Hydrogen in a lens-shaped cavity and an electric field

Hard paraboloids keep an electron to r + z < 3 and r − z < 8, with H = −½∇² − 1/r − 0.05z, in atomic units. Enclose E, the lowest level with L_z = 2, in the 3D continuum.

Bounds are rounded outwards (lower ones down, upper ones up), as are the least and greatest ratios before they are added. Gaps come from the printed numbers.

The cavity runs from z = −4 to 1.5, so the free atom gives E ≥ −1/18 − 0.075.

With ξ = r + z, η = r − z and ψ = (x + iy)² f(ξ)g(η), r(H − ε)ψ/ψ = α(ξ) + β(η) − 1, where
  αf = −ξf″ − 3f′ + (−0.0125ξ² − ½εξ)f,
  βg = −ηg″ − 3g′ + (0.0125η² − ½εη)g.
For positive f and g that vanish at the wall, min α + min β ≥ 1 proves E ≥ ε, and max α + max β ≤ 1 proves E ≤ ε, since (H − ε)ψ/ψ then has one sign (Barta). Put ξ = 3t in f and η = 8t in g, with derivatives in t from now on. When a quotient's numerator and denominator are expanded in t^j(1 − t)^(n − j), it is a weighted mean of the ratios of their coefficients.

At ε = 0.85:
  αf = −(1/3)t f″ − f′ − (1.275t + 0.1125t²)f, and a finite α needs f″(1) = −3f′(1),
  f = (1 − t)(11 − 7t − t² + t³) = 11 − 18t + 6t² + 2t³ − t⁴,
  α = (18 − 12.025t − 0.3125t² + 2.0625t³ − 1.1625t⁴ − 0.1125t⁵)/(11 − 7t − t² + t³),
  with ratios 18/11 ≈ 1.6364, 77.975/48 ≈ 1.6245, 131.5875/81 ≈ 1.6245, 108.975/66 ≈ 1.6511, 43.925/26 ≈ 1.6894, 6.45/4 ≈ 1.6125.
  βg = −0.125t g″ − 0.375g′ − (3.4t − 0.8t²)g, and a finite β needs g″(1) = −3g′(1),
  g = (1 − t)(3 + 7t + t² − 14t³ + 8t⁴ − t⁵) = 3 + 4t − 6t² − 15t³ + 22t⁴ − 9t⁵ + t⁶,
  β = (−1.5 − 5.7t + 11.225t² − 31.175t³ + 54.4t⁴ − 38.4t⁵ + 9.8t⁶ − 0.8t⁷)/(3 + 7t + t² − 14t³ + 8t⁴ − t⁵),
  with ratios −1.5/3 ≈ −0.5000, −16.2/28 ≈ −0.5786, −54.475/106 ≈ −0.5139, −113.05/201 ≈ −0.5624, −124.55/207 ≈ −0.6017, −67/117 ≈ −0.5726, −17.075/34 ≈ −0.5022, −2.15/4 ≈ −0.5375.
Since 1.612 − 0.602 > 1, E ≥ 0.85.

At ε = 1:
  αf = −(1/3)t f″ − f′ − (1.5t + 0.1125t²)f,
  f = (1 − t)(5 − 2t − 2t² + t³) = 5 − 7t + 3t³ − t⁴,
  α = (7 − ½t − 5.5625t² + 3.225t³ − 1.275t⁴ − 0.1125t⁵)/(5 − 2t − 2t² + t³),
  with ratios 7/5 ≈ 1.400, 34.5/23 ≈ 1.500, 62.4375/40 ≈ 1.561, 53.5375/33 ≈ 1.622, 21.4875/13 ≈ 1.653, 2.775/2 ≈ 1.388.
  βg = −0.125t g″ − 0.375g′ − (4t − 0.8t²)g,
  g = (1 − t)(1 + 4t + t² − 7t³ + 3t⁴) = 1 + 3t − 3t² − 8t³ + 10t⁴ − 3t⁵,
  β = (−1.125 − 2.125t + 1.675t² − 13.925t³ + 28.8t⁴ − 17.6t⁵ + 2.4t⁶)/(1 + 4t + t² − 7t³ + 3t⁴),
  with ratios −1.125/1 ≈ −1.125, −8.875/10 ≈ −0.888, −25.825/36 ≈ −0.717, −50.975/57 ≈ −0.894, −41.05/43 ≈ −0.955, −12.45/15 ≈ −0.830, −1.9/2 ≈ −0.950.
Since 1.66 − 0.71 < 1, E ≤ 1.

Polynomials fitted to flatten α and β do better, and are checked exactly. Numerical solutions guide the fits and each ε. The ranges are taken at ε ≈ E, and gaps are relative to the rise 0.935 above the free level. Degree 2 gave no enclosure.
degree | range of α | range of β | lower | upper | relative gap | seconds
3 | 0.24 | 0.74 | 0.83 | 1.20 | 0.40 | 0.1
4 | 0.029 | 0.31 | 0.82 | 1.00 | 0.19 | 0.2
6 | 1.9e-4 | 0.017 | 0.8761 | 0.8826 | 0.0070 | 0.2
8 | 7.1e-7 | 4.2e-4 | 0.87913 | 0.87930 | 1.8e-4 | 0.2
11 | 1.6e-10 | 1.1e-6 | 0.87921399 | 0.87921440 | 4.4e-7 | 0.2
15 | 1.2e-14 | 1.1e-10 | 0.879214192232 | 0.879214192277 | 4.8e-11 | 0.2
α and β approach the separation constants 1.619 and −0.619 (uncertified).

Varying the coefficient of z:
coefficient of z | lower | upper
0.05 | 0.715963 | 0.715964
0 | 0.799024 | 0.799025
−0.05 | 0.879214 | 0.879215
−0.1 | 0.956402 | 0.956403
E is concave in that coefficient, so at −0.05 the chords give −1.604 ≤ ⟨z⟩ ≤ −1.543.